24 free fermions in a floor plan of eleven rectangles

· · A · ·
· B C D ·
E F G H I
J K · · ·

The lettered columns are 2, 1, 1, 3 and 2 wide, and the rows, from the top, 2, 2, 1 and 1 high. Spinless fermions fill the lowest 24 levels λₙ of the continuum −∇² in their union, which has hard walls. Bound each level and the total energy. Do these levels obey Pólya's conjecture?

Bounds are rounded outwards (lower ones down, upper ones up), and the levels' ratios to Pólya's bound are rounded down. Gaps and percentages come from the printed bounds.

With area 24, the Li–Yau bound on the sum is 2π×24²/24 ≥ 150.7. Cutting the region into rectangles, and freeing each side that isn't entirely wall, lowers every level. A rectangle's levels are π² times the sum of (half-waves/length)² along x and y:

piece | size | hard on | levels/π²
A | 1×2 | left, right, top | 1 + (1/4)² = 17/16; too high: 1 + (3/4)² = 25/16
BFK | 1×4 | bottom, top | 0 + (1/4)² = 1/16; 0 + (1/2)² = 1/4; 0 + (3/4)² = 9/16; 0 + 1 = 1; 1 + (1/4)² = 17/16; 1 + (1/2)² = 5/4; too high: 0 + (5/4)² = 25/16
CG | 1×3 | bottom | 0 + (1/6)² = 1/36; 0 + (1/2)² = 1/4; 0 + (5/6)² = 25/36; 1 + (1/6)² = 37/36; 1 + (1/2)² = 5/4; too high: 0 + (7/6)² = 49/36
DH | 3×3 | bottom, top | 0 + (1/3)² = 1/9; (1/3)² + (1/3)² = 2/9; 0 + (2/3)² = 4/9; (1/3)² + (2/3)² = 5/9; (2/3)² + (1/3)² = 5/9; (2/3)² + (2/3)² = 8/9; 0 + 1 = 1; (1/3)² + 1 = 10/9; 1 + (1/3)² = 10/9; too high: (2/3)² + 1 = 13/9
EJ | 2×2 | left, bottom, top | (1/4)² + (1/2)² = 5/16; (3/4)² + (1/2)² = 13/16; (1/4)² + 1 = 17/16; too high: (3/4)² + 1 = 25/16
I | 2×1 | right, bottom, top | (1/4)² + 1 = 17/16; too high: (3/4)² + 1 = 25/16

Hard partitions raise every level:

piece | size | levels/π²
A | 1×2 | 1 + (1/2)² = 5/4; 1 + 1 = 2; too high: 1 + (3/2)² = 13/4
BCDFGH | 5×3 | (1/5)² + (1/3)² = 34/225; (2/5)² + (1/3)² = 61/225; (3/5)² + (1/3)² = 106/225; (1/5)² + (2/3)² = 109/225; (2/5)² + (2/3)² = 136/225; (4/5)² + (1/3)² = 169/225; (3/5)² + (2/3)² = 181/225; (1/5)² + 1 = 26/25; (4/5)² + (2/3)² = 244/225; 1 + (1/3)² = 10/9; (2/5)² + 1 = 29/25; (3/5)² + 1 = 34/25; 1 + (2/3)² = 13/9; (6/5)² + (1/3)² = 349/225; (4/5)² + 1 = 41/25; (1/5)² + (4/3)² = 409/225; (6/5)² + (2/3)² = 424/225; (2/5)² + (4/3)² = 436/225; 1 + 1 = 2; too high: (7/5)² + (1/3)² = 466/225
EJ | 2×2 | (1/2)² + (1/2)² = 1/2; (1/2)² + 1 = 5/4; 1 + (1/2)² = 5/4; 1 + 1 = 2; too high: (1/2)² + (3/2)² = 5/2
I | 2×1 | (1/2)² + 1 = 5/4; 1 + 1 = 2; too high: (3/2)² + 1 = 13/4
K | 1×1 | 1 + 1 = 2; too high: 1 + 2² = 5

Crouzeix–Raviart levels μₙ on triangles of diameter at most h give 1/λₙ ≤ 1/μₙ + (0.1893h)² (Liu). This proves λ₂₈ ≥ 19.3, which lets the Lehmann–Goerisch method turn 27 piecewise polynomial Ritz functions into lower bounds. Level by level, there are four lower bounds and two upper ones:

n | ≥ cut | ≥ enclosing 9×6 box | ≥ Liu | ≥ Lehmann | ≤ Ritz | ≤ partitioned
1 | 0.27 | 0.39 | 1.43 | 1.43656 | 1.43657 | 1.50
2 | 0.61 | 0.76 | 2.50 | 2.52259 | 2.52261 | 2.68
3 | 1.09 | 1.21 | 3.32 | 3.35348 | 3.35350 | 4.65
4 | 2.19 | 1.37 | 4.51 | 4.54717 | 4.54719 | 4.79
5 | 2.46 | 1.58 | 4.54 | 4.58058 | 4.58060 | 4.94
6 | 2.46 | 2.19 | 5.47 | 5.52483 | 5.52485 | 5.97
7 | 3.08 | 2.22 | 6.50 | 6.56271 | 6.56273 | 7.42
8 | 4.38 | 2.58 | 7.20 | 7.27717 | 7.27721 | 7.94
9 | 5.48 | 2.95 | 7.86 | 7.93964 | 7.93968 | 10.27
10 | 5.48 | 3.04 | 9.13 | 9.27375 | 9.27384 | 10.71
11 | 5.55 | 3.32 | 9.78 | 9.90493 | 9.90500 | 10.97
12 | 6.85 | 3.56 | 10.23 | 10.37361 | 10.37368 | 11.45
13 | 8.01 | 4.14 | 10.79 | 10.91954 | 10.91960 | 12.34
14 | 8.77 | 4.41 | 11.19 | 11.33465 | 11.33473 | 12.34
15 | 9.86 | 4.50 | 11.33 | 11.46945 | 11.46950 | 12.34
16 | 9.86 | 4.66 | 11.67 | 11.82849 | 11.82857 | 12.34
17 | 10.14 | 4.87 | 12.28 | 12.44638 | 12.44657 | 13.43
18 | 10.48 | 5.48 | 13.09 | 13.28255 | 13.28273 | 14.26
19 | 10.48 | 5.48 | 13.54 | 13.73563 | 13.73587 | 15.31
20 | 10.48 | 5.51 | 13.92 | 14.14358 | 14.14383 | 16.19
21 | 10.48 | 6.24 | 14.83 | 15.09226 | 15.09276 | 17.95
22 | 10.96 | 6.33 | 15.45 | 15.70432 | 15.70494 | 18.60
23 | 10.96 | 6.85 | 16.33 | 16.60047 | 16.60249 | 19.13
24 | 12.33 | 6.97 | 16.72 | 16.99313 | 16.99526 | 19.74

Below, bracketing sums the cut and partitioned columns, and the finer Liu row and the last row sum theirs. The other rows are separate runs. Rows with a polynomial degree use Lehmann–Goerisch and Ritz, on meshes that are plain or graded towards the re-entrant corners. Liu's totals are compared with the last upper bound.

method | size | total ≥ | total ≤ | gap/upper | time
bracketing | 6 and 5 pieces | 162 | 268 | 40% | –
Liu, h = 0.56 | 508 edges | 197.4 | – | 17% | 70 ms
Liu, h = 0.14 | 8512 edges | 233.6 | – | 1.4% | 1.3 s
degree 2 | 149 functions | no bound, as Ritz value 27 is 22.18 | 255.2 | – | 10 ms
degree 3 | 358 functions | no bound, as Ritz value 27 is 19.39 | 238.3 | – | 20 ms
degree 3, graded | 904 functions | 220 | 238 | 7.6% | 80 ms
degree 5, graded | 4146 functions | 236.8474 | 236.8544 | 0.0030% | 0.4 s

Pólya's λₙ ≥ 4πn/24 holds for all 24: in order, the levels are at least 2.74, 2.40, 2.13, 2.17, 1.74, 1.75, 1.79, 1.73, 1.68, 1.77, 1.71, 1.65, 1.60, 1.54, 1.46, 1.41, 1.39, 1.40, 1.38, 1.35, 1.37, 1.36, 1.37, 1.35 times as high. Summed, it would give 157.0, or 66% of the last upper bound.